Building the Kantorovich potential of five electrons on 13 sites of a honeycomb lattice

A finite lattice model has five electrons, at most one per site. Along two unit vectors at 60°, the sites are A (4,0), B (5,0), C (2,1), D (3,1), E (5,1), F (1,2), G (3,2), H (4,2), J (2,3), K (0,4), L (2,4), M (0,5), P (1,5):

      A B
   C D   E
  F   G H
     J
  K   L
   M P

The Coulomb pair energy 60/r is rounded to w = 60, 35, 30, 23, 20, 17, 17, 15, 14, 13, 12 at squared distances r² = 1, 3, 4, 7, 9, 12, 13, 16, 19, 21, 25. The mean occupations are ρ = A 0.6, B 0.6, C 0.5, D 0.5, E 0.4, F 0.4, G 0.4, H 0.4, J 0.3, K 0.3, L 0.2, M 0.2, P 0.2. A plan is a mixture of configurations (lists of occupied sites) with these means, and V is the least mean repulsion of any plan. No quantum state with these occupations has less.

The pair energies are
   B  C  D  E  F  G  H  J  K  L  M  P
A 60 35 60 35 23 35 30 23 15 17 13 14
B    23 35 60 17 30 35 20 13 17 12 13
C       60 20 60 35 23 30 23 20 17 17
D          30 35 60 35 35 20 23 17 17
E             17 35 60 23 14 20 13 15
F                30 20 35 35 23 23 20
G                   60 60 23 35 20 23
H                      35 17 30 17 20
J                         35 60 30 35
K                            30 60 35
L                               35 60
M                                  60

Given any potential u on the sites, call a configuration's repulsion minus its sum of u its net energy. If c is the lowest of the 1287 net energies, averaging gives V ≥ c + Σ u_i ρ_i. Start from the Hartree potential Σ_{j≠i} w_ij ρ_j, rounded: u = A 153, B 140, C 147, D 179, E 148, F 133, G 177, H 153, J 155, K 109, L 131, M 107, P 109. The lowest are ACEGM, AEFGM, with c = 258 − 153 − 147 − 148 − 177 − 107 = −474, so V ≥ −474 + 731.8 = 257.8.

If every lowest configuration has at most k electrons in a set S, but ρ(S) > k, raising u on S by δ gains δ(ρ(S) − k), until a fuller configuration ties. Each step scans many sets for an S with a large gain. It lists the configurations that are lowest, then one that ties with them soonest and its present net energy.
1. S = ABDK has ρ = 2 but gets 1 from ACEGM, AEFGM. BDFHP has 2 there, at 247 − 140 − 179 − 133 − 153 − 109 = −467, so δ = 7. Now u = (160, 147, 147, 186, 148, 133, 177, 153, 155, 116, 131, 107, 109), c = −481, V ≥ 264.8.
2. S = AB has ρ = 1.2 but gets 1 from ACEGM, AEFGM, BDFHP. ABFGL has 2 there, at 287 − 160 − 147 − 133 − 177 − 131 = −461, so δ = 20. Now u = (180, 167, 147, 186, 148, 133, 177, 153, 155, 116, 131, 107, 109), c = −501, V ≥ 268.8.
3. S = ACDFJK has ρ = 2.6 but gets 2 from ABFGL, ABFGM, ABFGP, ACEGM, AEFGM, BDFHP. ACEGK has 3 there, at 270 − 180 − 147 − 148 − 177 − 116 = −498, so δ = 3. Now u = (183, 167, 150, 189, 148, 136, 177, 153, 158, 119, 131, 107, 109), c = −507, V ≥ 270.6.
4. S = ABCD has ρ = 2.2 but gets at most 2 from ABFGL, ABFGM, ABFGP, ACEGK, ACEGM, ACEJM, ADEJK, AEFGM, BDFHP. ABCGK has 3 there, at 292 − 183 − 167 − 150 − 177 − 119 = −504, so δ = 3. Now u = (186, 170, 153, 192, 148, 136, 177, 153, 158, 119, 131, 107, 109), c = −513, V ≥ 271.2.
5. S = CDFGJ has ρ = 2.1 but gets 2 from ABCGK, ABCGM, ABFGL, ABFGM, ABFGP, ACEGK, ACEGM, ACEJM, ADEJK, BDFHP. BDFHJ has 3 there, at 302 − 170 − 192 − 136 − 153 − 158 = −507, so δ = 6. Now u = (186, 170, 159, 198, 148, 142, 183, 153, 164, 119, 131, 107, 109), c = −525, V ≥ 271.8.
6. S = CDGJLP has ρ = 2.1 but gets at most 2 from ABCGK, ABCGM, ABFGL, ABFGM, ABFGP, ACEGK, ACEGM, ACEJM, ADEJK, BDFHJ, BDFHP. ABCGL has 3 there, at 307 − 186 − 170 − 159 − 183 − 131 = −522, so δ = 3. Now u = (186, 170, 162, 201, 148, 142, 186, 153, 167, 119, 134, 107, 112), c = −531, V ≥ 272.1.
7. S = HKLM has ρ = 1.1 but gets at most 1 from ABCGK, ABCGL, ABCGM, ABCGP, ABFGL, ABFGP, ACEGK, ACEGM, ACEJM, ADEJK, BDFGP, BDFHJ, BDFHP. BDFHL has 2 there, at 270 − 170 − 201 − 142 − 153 − 134 = −530, so δ = 1. Now u = (186, 170, 162, 201, 148, 142, 186, 154, 167, 120, 135, 108, 112), c = −532, V ≥ 272.2.

The lowest configurations can now be mixed into ρ, and such a plan attains the bound:
probability | configuration | repulsion | sum of u
0.2 | BDFHP | 35 + 17 + 35 + 13 + 35 + 35 + 17 + 20 + 20 + 20 = 247 | 779
0.1 | ABCGK | 60 + 35 + 35 + 15 + 23 + 30 + 13 + 35 + 23 + 23 = 292 | 824
0.1 | ABCGL | 60 + 35 + 35 + 17 + 23 + 30 + 17 + 35 + 20 + 35 = 307 | 839
0.1 | ACEGK | 35 + 35 + 35 + 15 + 20 + 35 + 23 + 35 + 14 + 23 = 270 | 802
0.1 | ACEGM | 35 + 35 + 35 + 13 + 20 + 35 + 17 + 35 + 13 + 20 = 258 | 790
0.1 | ACEJM | 35 + 35 + 23 + 13 + 20 + 30 + 17 + 23 + 13 + 30 = 239 | 771
0.1 | ADEJK | 60 + 35 + 23 + 15 + 30 + 35 + 20 + 23 + 14 + 35 = 290 | 822
0.1 | BDFHJ | 35 + 17 + 35 + 20 + 35 + 35 + 35 + 20 + 35 + 35 = 302 | 834
0.1 | BDFHL | 35 + 17 + 35 + 17 + 35 + 35 + 23 + 20 + 23 + 30 = 270 | 802
Hence V = 0.2·247 + 0.1·292 + 0.1·307 + 0.1·270 + 0.1·258 + 0.1·239 + 0.1·290 + 0.1·302 + 0.1·270 = 272.2, which is 93.53 below the mean field, Σ_{i<j} w_ij ρ_i ρ_j = 365.73. Relative to that 93.53, the gap was 15% initially, 3.6% after step 2, 1.1% after step 4 and 0.11% after step 6.

Since c doesn't depend on ρ, the same u is a tangent bound for every other density:
charge moved | tangent bound | exact | an optimal plan
0.1 from P to G | 272.2 + 0.1·74 = 279.6 | 279.6 | 0.2 ACEGM + 0.2 BDFHJ + 0.1 ABCGK + 0.1 ABCGL + 0.1 ACEGK + 0.1 ADEJK + 0.1 BDFHL + 0.1 BDFHP
0.2 from E to A | 272.2 + 0.2·38 = 279.8 | 281.9 | 0.2 ABCGK + 0.1 ABCGL + 0.1 ABCGM + 0.1 ACEJM + 0.1 ADEJK + 0.1 ADFHL + 0.1 ADFHP + 0.1 BDFHJ + 0.1 BDFHP
0.4 from D to M | 272.2 − 0.4·93 = 235 | 243.8 | 0.2 ACEJM + 0.2 AEFGM + 0.2 BCHKL + 0.1 ABFGM + 0.1 ABFGP + 0.1 BCHJM + 0.1 BDHKP
0.4 from H to A | 272.2 + 0.4·32 = 285 | 287.6 | 0.2 ABCGK + 0.2 ADEFL + 0.1 ABCGM + 0.1 ABCGP + 0.1 ABCJM + 0.1 ABDJK + 0.1 ADEFJ + 0.1 ADEFP